Two-sided bounds on the π ionization energies of 8-hydroxyquinoline

8-Hydroxyquinoline, C₉H₇NO, has the SMILES Oc1cccc2cccnc12, whose order numbers its heavy atoms. It is held planar, with these (y, z) in Å: O1 (−2.40, −1.62), C2 (−1.07, −1.39), C3 (−0.15, −2.41), C4 (1.24, −2.12), C5 (1.70, −0.82), C6 (0.78, 0.26), C7 (1.14, 1.63), C8 (0.15, 2.59), C9 (−1.20, 2.19), N10 (−1.58, 0.93), C11 (−0.62, −0.03), H on O1 (−2.81, −0.73). The other hydrogens lie on the outer bisectors, with C–H = 1.09 Å. Ĥ is the Coulomb Hamiltonian of 8 of its 12 valence π electrons (68 electrons in all are frozen) in 8 orbitals: π₃² π₄² π₅² π₆² of Hartree–Fock (RHF) in 6-31G, and the lowest 4 of the 5 virtual π combinations closest to the STO-3G space. Its rounded integrals define a finite-basis problem, not the continuum one. Energies are in eV, with totals counted from E(RHF) = −474.019 Eh. The Fock levels are π₃ −12.70, π₄ −11.12 (29% on C7), π₅ −9.25, π₆ −8.03 (26% on C5), π₇ 3.85 (25% on C7), π₈ 5.13, π₉ 7.25 (21% each on C2 and C5) and π₁₀ 9.63 (20% on C8). Percentages are uncertified weights of orbitals on atoms and, below, of vectors in excitations i → a of the RHF determinant (only the largest are listed).

ψ is the lowest of 1764 ¹A′ states (in Cs). Bound the vertical ionization energies I₁ ≤ I₂ ≤ …, counted within each symmetry, to ²A″ states of C₉H₇NO⁺ in the same orbitals, with trial spaces of up to n + 1 holes and n particles (1h, 2h1p, …) and sharp floors under higher levels. Bounds are rounded outwards. Widths are taken from the printed bounds; other table entries, intermediate steps and diagnostics use unrounded values.

As exceptions, the intervals for I + ε and comparisons between bounds come from the printed numbers. In the tables, the Ritz value θ₁ is an upper bound, and so is rounded up.

A converged Temple bound fixes ψ's energy at −1.9500. Counted from there, Ritz values θ_j are upper bounds on I_j. Let W be the Gram matrix of their residuals, with W₁₁ = σ₁². Let β_m be level m + 1, rounded down after an untimed diagonalization and proved by a Cholesky factorization, so that I_(m+1) ≥ β_m. If θ_m < β_m, the eigenvalues of the m×m matrix θ_j δ_jk − W_jk/√((β_m − θ_j)(β_m − θ_k)) are lower bounds on I₁ to I_m (Lehmann; Temple for m = 1).

²A″ has 2352 states, beginning with 90% π₆ hole, 89% π₅ hole, 80% π₄ hole and 69% π₃ hole, and β₁ = 9.29, β₂ = 10.88 and β₃ = 11.86. The bare π₆ hole has θ = 8.030 + 1.950, and 24% of its variance is from 2h1p terms; its largest part is 7.1% π₅² π₆ → π₈². At 3h2p, θ₁ = 8.197, θ₂ = 9.404, W₁₁ = 3.917, W₂₂ = 3.731 and |W₁₂| = 0.1544. Temple gives I₁ ≥ 8.197 − 3.917/(9.29 − 8.197) ≈ 4.61. For m = 2 the diagonal is 8.197 − 3.917/2.683 = 6.74 and 9.404 − 3.731/1.476 = 6.88, and the coupling 0.1544/√(2.683×1.476) = 0.0776, so I₁ ≥ 6.70 and I₂ ≥ 6.91.
space | size | ms | θ₁ | σ₁ | I₁ ≥ (m = 1) | I₁ ≥ (m = 2) | I₁ ≥ (m = 3) | I₂ without β₁ | I₃ without β₂
1h | 4 | 14 | 9.99 | 6.13 | – | – | – | ≤ 11.21 | ≤ 13.08
2h1p | 68 | 14 | 9.34 | 5.17 | – | −101 | – | [−7.95, 10.64] | ≤ 12.31
3h2p | 412 | 25 | 8.20 | 1.98 | 4.61 | 6.70 | 5.59 | [7.19, 9.41] | [7.90, 11.03]
4h3p | 1176 | 210 | 8.13 | 1.27 | 6.73 | 7.53 | 7.67 | [8.59, 9.35] | [8.69, 10.95]
5h4p | 1940 | 950 | 8.089 | 0.291 | 8.018 | 8.058 | 8.066 | [9.266, 9.298] | [10.792, 10.886]
6h5p | 2284 | 1800 | 8.0874 | 0.134 | 8.0725 | 8.0809 | 8.0826 | [9.2875, 9.2963] | [10.851, 10.885]
At 6h5p, m = 3 is 3.1 times as tight as Temple.

The best bounds, including those from β, compare with Koopmans' theorem (ε is the Fock level, as rounded) as follows, for the distinct tabulated levels enclosed to within 2 eV:
state | largest part | I | width/I | Koopmans' −ε | I + ε
1 ²A″ | 90% π₆ hole | [8.0826, 8.0874] | 0.059% | 8.03 | [0.0526, 0.0574]
2 ²A″ | 89% π₅ hole | [9.29, 9.2963] | 0.068% | 9.25 | [0.0400, 0.0463]
3 ²A″ | 80% π₄ hole | [10.88, 10.885] | 0.046% | 11.12 | [−0.240, −0.235]